Two-electron density-matrix bounds for triplet NiNH, (14e, 9o)

The model geometry, chosen for the triplet, is Cs, with these bond lengths in Å: Ni–N 1.64; N–H 1.04. Angle: H–N–Ni 134°. H is the Coulomb Hamiltonian of 14 electrons in the 9 natural orbitals of a ³A″ CASSCF/cc-pVDZ solution, with 11 inner orbitals (9 a′, 2 a″) kept full. This finite model is defined by its integrals in double precision, and its lower bounds say nothing about the continuum.

Orbitals (Cs labels; main atomic weights):
1 (a′): σ(Ni–N, N–H); N 2p 56%, N 2s 24%
2 (a′), 3 (a″): Ni 3d
4 (a″): π(Ni–N); N 2p 67%, Ni 3d 31%
5 (a′): on Ni; Ni 3d 85%, Ni 4s 11%
6 (a′): π(Ni–N); N 2p 55%, Ni 3d 35%
7 (a″): π*(Ni–N); Ni 3d 71%, N 2p 26%
8 (a′): on Ni; Ni 3d 49%, Ni 4s 35%
9 (a′): σ*(Ni–N); N 2p 36%, Ni 4s 33%

The determinant Φ with occupations |222222110⟩ and unpaired spins up lies at −1561.6704 hartree. E is H's lowest triplet eigenvalue, in millihartree (mEh) from there, and −E will be called the correlation energy. How closely does each positivity condition bound E, and what does it forbid?

Energy bounds are rounded outwards (lower ones down, upper ones up). The gaps and percentages that follow come from the printed numbers, and are rounded down where marked ≥.

⟨H⟩ is linear in the one- and two-electron density matrices (the moments), so its minimum under conditions that every state obeys is a lower bound, here certified in interval arithmetic. The minimizing moments are called the optimum. With annihilators a, occupations n = a†a and their total N, ⟨B†B⟩ ≥ 0 for any linear combination B of monomials aa (D), a†a† (Q) or a†a (G). For aaa (T1) or a†aa (T2), the three-electron terms cancel in ⟨B†B + BB†⟩ ≥ 0. T2′ is ⟨B†B + CC†⟩ ≥ 0, where C is of type a†aa and B adds single annihilators to it. The moments are averaged over the triplet (Ψ's below, too), and obey the sum rules ⟨S²⟩ = 2 and ⟨X(N − 14)⟩ = 0 for X = 1 or a†a. So the 14 electrons form 27 singlet and 64 triplet pairs, and the 4 holes 2 and 4. The 918 distinct moments fill blocks of these sizes.
operators | A′ | A″
D, Q, spin 0 | 27 | 18
D, Q, spin 1 | 18 | 18
G, spin 0 | 45 | 36
G, spin 1 | 45 | 36
T1, spin 1/2 | 124 | 116
T1, spin 3/2 | 38 | 46
T2, spin 1/2 | 378 | 351
T2, spin 3/2 | 162 | 162

H couples Φ by V = 66 mEh to a function with occupations |222221111⟩ that lies Δ = 222 above it, so those two alone reach about Δ/2 − √(V² + Δ²/4) = −18. Full CI (324 ³A″ functions) gives a state Ψ with the leading weights |222222110⟩ 0.671, |222221111⟩ 0.047, |222220112⟩ 0.045, |222121211⟩ 0.033, |222112211⟩ 0.018, |222112220⟩ 0.017 and occupations 1.995, 1.967, 1.959, 1.880, 1.869, 1.717, 1.152, 1.083, 0.378. Another triplet lies only about 11 mEh higher, so an optimum may resemble a mixture of states more than Ψ. Ψ proves E ≤ −157.65 and is numerically exact, so a lower bound's gap to that is its own slack. Among cheaper upper bounds, CISD (116 functions) gives −136 and CISDT (268 functions) gives −155.0, with excitations counted by orbital occupations.

In the ladder, Pauli caps each spin orbital at one electron. An eigenvalue is the least value of a condition's mean square over B with coefficients of norm 1, and the last column has those below −10⁻⁵ of the next two conditions, at each optimum.
conditions | E ≥ | gap | gap over −E | seconds | eigenvalues
D | −17841 | 17683.35 | 11217% | 0.6 | Q −5.9, G −41
D+Pauli | −15318 | 15160.35 | 9616% | 0.8 | Q −1.0, G −11
DQ | −744 | 586.35 | 372% | 0.9 | G −0.91, T1 −0.47
DG | −322.6 | 164.95 | 105% | 1.1 | Q −0.44, T1 −0.26
DQG | −184.2 | 26.55 | 17% | 1.5 | T1 −0.035, T2 −0.084
DQG+T1 | −182.4 | 24.75 | 16% | 3.2 | T2 −0.067, T2′ −0.068
DQG+T2 | −172.00 | 14.35 | 9.1% | 27 | T1 −0.0021, T2′ −0.012
DQG+T1+T2 | −171.97 | 14.32 | 9.1% | 29 | T2′ −0.012
DQG+T1+T2′ | −168.28 | 10.63 | 6.7% | 29 | –

D alone lets orbital 6 [π(Ni–N)] hold 3.75 electrons, and Pauli closes 14% of the D gap.

The D+Pauli optimum violates Q, for example on orbitals 1 [σ(Ni–N, N–H)] and 4 [π(Ni–N)]. For B = a†₁↑a†₄↓, B†B = (1−n₁↑)(1−n₄↓) = 1 − n₁↑ − n₄↓ + n₁↑n₄↓ has the rounded mean 0.000 in Ψ, but −0.943 in that optimum. In all, Q closes 96% of the D+Pauli gap. Imposing this inequality alone gives E ≥ −15259, or 0.4% of the gain from Q. All of Q on these 2 orbitals gives E ≥ −15100, or 1.5% of that gain.

The DQ optimum violates G, for example on orbitals 7 [π*(Ni–N)] and 9 [σ*(Ni–N)]. Take B₁ = a†₇↑a₉↑ and B₂ = a†₇↓a₉↓.
rounded mean of | Ψ | DQ
B₁†B₁ = (1−n₇↑)n₉↑ = n₉↑ − n₇↑n₉↑ | 0.058 | −0.033
B₂†B₂ = (1−n₇↓)n₉↓ = n₉↓ − n₇↓n₉↓ | 0.058 | −0.033
B₁†B₂ = a†₉↑a₇↑a†₇↓a₉↓ = −a†₇↓a†₉↑a₉↓a₇↑ | −0.004 | −0.149
The last column's −0.033 for B₁ is already impossible, and the cross term makes it worse. For B = B₁ + B₂, ⟨B†B⟩ = −0.033 − 0.033 − 2×0.149 = −0.364, against 0.108 in Ψ. In all, G closes 95% of the DQ gap. Imposing this 2×2 block alone gives E ≥ −742, or 0.4% of the gain from G. All of G on these 2 orbitals gives E ≥ −742, or 0.4% of that gain.

The DG optimum violates Q, for example on orbitals 4 [π(Ni–N)] and 7 [π*(Ni–N)]. Take B₁ = a†₇↑a†₇↓ and B₂ = a†₄↑a†₄↓.
rounded mean of | Ψ | DG
B₁†B₁ = (1−n₇↑)(1−n₇↓) = 1 − n₇↑ − n₇↓ + n₇↑n₇↓ | 0.001 | 0.074
B₂†B₂ = (1−n₄↑)(1−n₄↓) = 1 − n₄↑ − n₄↓ + n₄↑n₄↓ | 0.001 | 0.018
B₁†B₂ = a₇↓a₇↑a†₄↑a†₄↓ = a†₄↑a†₄↓a₇↓a₇↑ | 0.000 | −0.178
In the last column the cross term's size exceeds the Cauchy–Schwarz limit √(0.074×0.018) = 0.036. For B = B₁ + B₂, ⟨B†B⟩ = 0.074 + 0.018 − 2×0.178 = −0.264, against 0.002 in Ψ. In all, Q closes 84% of the DG gap. Imposing this 2×2 block alone gives E ≥ −318.5, or 3.0% of the gain from Q. All of Q on these 2 orbitals gives E ≥ −312.6, or 7.2% of that gain.

The DQG optimum violates T1, for example on orbitals 5 [on Ni], 6 [π(Ni–N)], 8 [on Ni] and 9 [σ*(Ni–N)]. Take B₁ = a₈↓a₆↑a₅↑, B₂ = a₈↑a₆↑a₅↓, B₃ = a₈↓a₈↑a₆↑ and B₄ = a₉↓a₉↑a₆↑ (braces are anticommutators).
rounded mean of | Ψ | DQG
{B₁†, B₁} = n₅↑n₆↑n₈↓ + (1−n₅↑)(1−n₆↑)(1−n₈↓) = 1 − n₅↑ − n₆↑ − n₈↓ + n₅↑n₆↑ + n₅↑n₈↓ + n₆↑n₈↓ | 0.430 | 0.501
{B₂†, B₂} = n₅↓n₆↑n₈↑ + (1−n₅↓)(1−n₆↑)(1−n₈↑) | 0.415 | 0.494
{B₃†, B₃} = n₆↑n₈↑n₈↓ + (1−n₆↑)(1−n₈↑)(1−n₈↓) | 0.065 | 0.214
{B₄†, B₄} = n₆↑n₉↑n₉↓ + (1−n₆↑)(1−n₉↑)(1−n₉↓) | 0.038 | 0.079
{B₁†, B₂} = [n₆↑ + (1−n₆↑)]a†₅↑a†₈↓a₈↑a₅↓ = a†₅↑a†₈↓a₈↑a₅↓ | −0.013 | −0.002
{B₁†, B₃} = −[n₆↑n₈↓ − (1−n₆↑)(1−n₈↓)]a†₅↑a₈↑ = (1 − n₆↑ − n₈↓)a†₅↑a₈↑ | −0.008 | −0.017
{B₁†, B₄} = −[n₆↑ + (1−n₆↑)]a†₅↑a†₈↓a₉↓a₉↑ = −a†₅↑a†₈↓a₉↓a₉↑ | 0.048 | 0.084
{B₂†, B₃} = [n₆↑n₈↑ − (1−n₆↑)(1−n₈↑)]a†₅↓a₈↓ = −(1 − n₆↑ − n₈↑)a†₅↓a₈↓ | 0.021 | 0.023
{B₂†, B₄} = −[n₆↑ + (1−n₆↑)]a†₅↓a†₈↑a₉↓a₉↑ = −a†₅↓a†₈↑a₉↓a₉↑ | −0.048 | −0.084
{B₃†, B₄} = [n₆↑ + (1−n₆↑)]a†₈↑a†₈↓a₉↓a₉↑ = a†₈↑a†₈↓a₉↓a₉↑ | −0.016 | −0.124
For B = B₁ − B₂ − 3B₃ − 5B₄, the last column gives ⟨B†B + BB†⟩ = 0.501 + 0.494 + 9×0.214 + 25×0.079 + 2×0.002 + 6×0.017 − 10×0.084 + 6×0.023 − 10×0.084 − 30×0.124 = −0.260, against 1.140 in Ψ. In all, T1 closes 6.8% of the DQG gap. Imposing this 4×4 block alone gains next to nothing. All of T1 on these 4 orbitals gives E ≥ −183.3, or 50% of the gain from T1.

The DQG optimum violates T2, for example on orbitals 7 [π*(Ni–N)], 8 [on Ni] and 9 [σ*(Ni–N)]. Take B₁ = a†₇↓a₉↑a₈↓ and B₂ = a†₇↑a₉↑a₈↑.
rounded mean of | Ψ | DQG
{B₁†, B₁} = (1−n₇↓)n₈↓n₉↑ + n₇↓(1−n₈↓)(1−n₉↑) = n₇↓ − n₇↓n₈↓ − n₇↓n₉↑ + n₈↓n₉↑ | 0.168 | 0.094
{B₂†, B₂} = (1−n₇↑)n₈↑n₉↑ + n₇↑(1−n₈↑)(1−n₉↑) | 0.161 | 0.094
{B₁†, B₂} = −[n₉↑ + (1−n₉↑)]a†₇↑a†₈↓a₈↑a₇↓ = −a†₇↑a†₈↓a₈↑a₇↓ | −0.124 | −0.121
In the last column the cross term's size exceeds the Cauchy–Schwarz limit √(0.094×0.094) = 0.094. For B = B₁ + B₂, ⟨B†B + BB†⟩ = 0.094 + 0.094 − 2×0.121 = −0.054, against 0.081 in Ψ. In all, T2 closes 46% of the DQG gap. Imposing this 2×2 block alone gives E ≥ −184.0, or 1.6% of the gain from T2. All of T2 on these 3 orbitals gives E ≥ −183.9, or 2.5% of that gain.

T2 closes 42% of the DQG+T1 gap. Its eigenvalue −0.067 at that optimum belongs to B = 0.56 a†₇↓a₉↑a₈↓ + 0.55 a†₇↑a₉↑a₈↑ + 0.22 a†₇↑a₉↑a₆↑ + 0.20 a†₇↑a₉↑a₅↑ + 0.17 a†₇↓a₉↑a₆↓ + …

T2′ closes 26% of the DQG+T1+T2 gap. Its eigenvalue −0.012 at that optimum belongs to B = 0.70 a₆↑ + 0.17 a†₆↓a₉↓a₉↑ − 0.15 a†₈↓a₉↓a₈↑ − 0.14 n₈↑a₆↑ + 0.14 a†₄↓a₉↑a₇↓ + …

The optima's moments, here and above, are uncertified. In this selection, n with no arrow counts both spins, and S is an orbital's spin.
rounded mean of | Ψ | DQG+T1+T2′ | DQG+T1 | DQG | DQ
n₁ | 1.995 | 1.995 | 1.994 | 1.994 | 1.974
n₂ | 1.967 | 1.938 | 1.922 | 1.935 | 1.959
n₃ | 1.959 | 1.937 | 1.903 | 1.918 | 1.957
n₄ | 1.880 | 1.794 | 1.790 | 1.802 | 1.216
n₅ | 1.869 | 1.869 | 1.850 | 1.853 | 1.703
n₆ | 1.717 | 1.741 | 1.763 | 1.756 | 1.440
n₇ | 1.152 | 1.074 | 1.096 | 1.085 | 0.912
n₈ | 1.083 | 1.207 | 1.248 | 1.229 | 1.825
n₉ | 0.378 | 0.445 | 0.434 | 0.428 | 1.013
a†₉↑a†₉↓a₆↓a₆↑ | −0.174 | −0.150 | −0.181 | −0.177 | −0.178
a†₉↑a†₉↓a₅↓a₅↑ | −0.056 | −0.060 | −0.080 | −0.081 | −0.050
a†₉↑a†₉↓a₄↓a₄↑ | −0.016 | −0.016 | −0.022 | −0.016 | 0.002
S₇·S₈ | 0.186 | 0.143 | 0.168 | 0.182 | 0.007
S₆·S₈ | −0.027 | −0.022 | −0.025 | −0.013 | −0.012

So −168.28 ≤ E ≤ −157.65. CISD provably holds at least 136/184.2 ≥ 73.8% of the correlation energy by DQG, and 136/168.28 ≥ 80.8% by DQG+T1+T2′.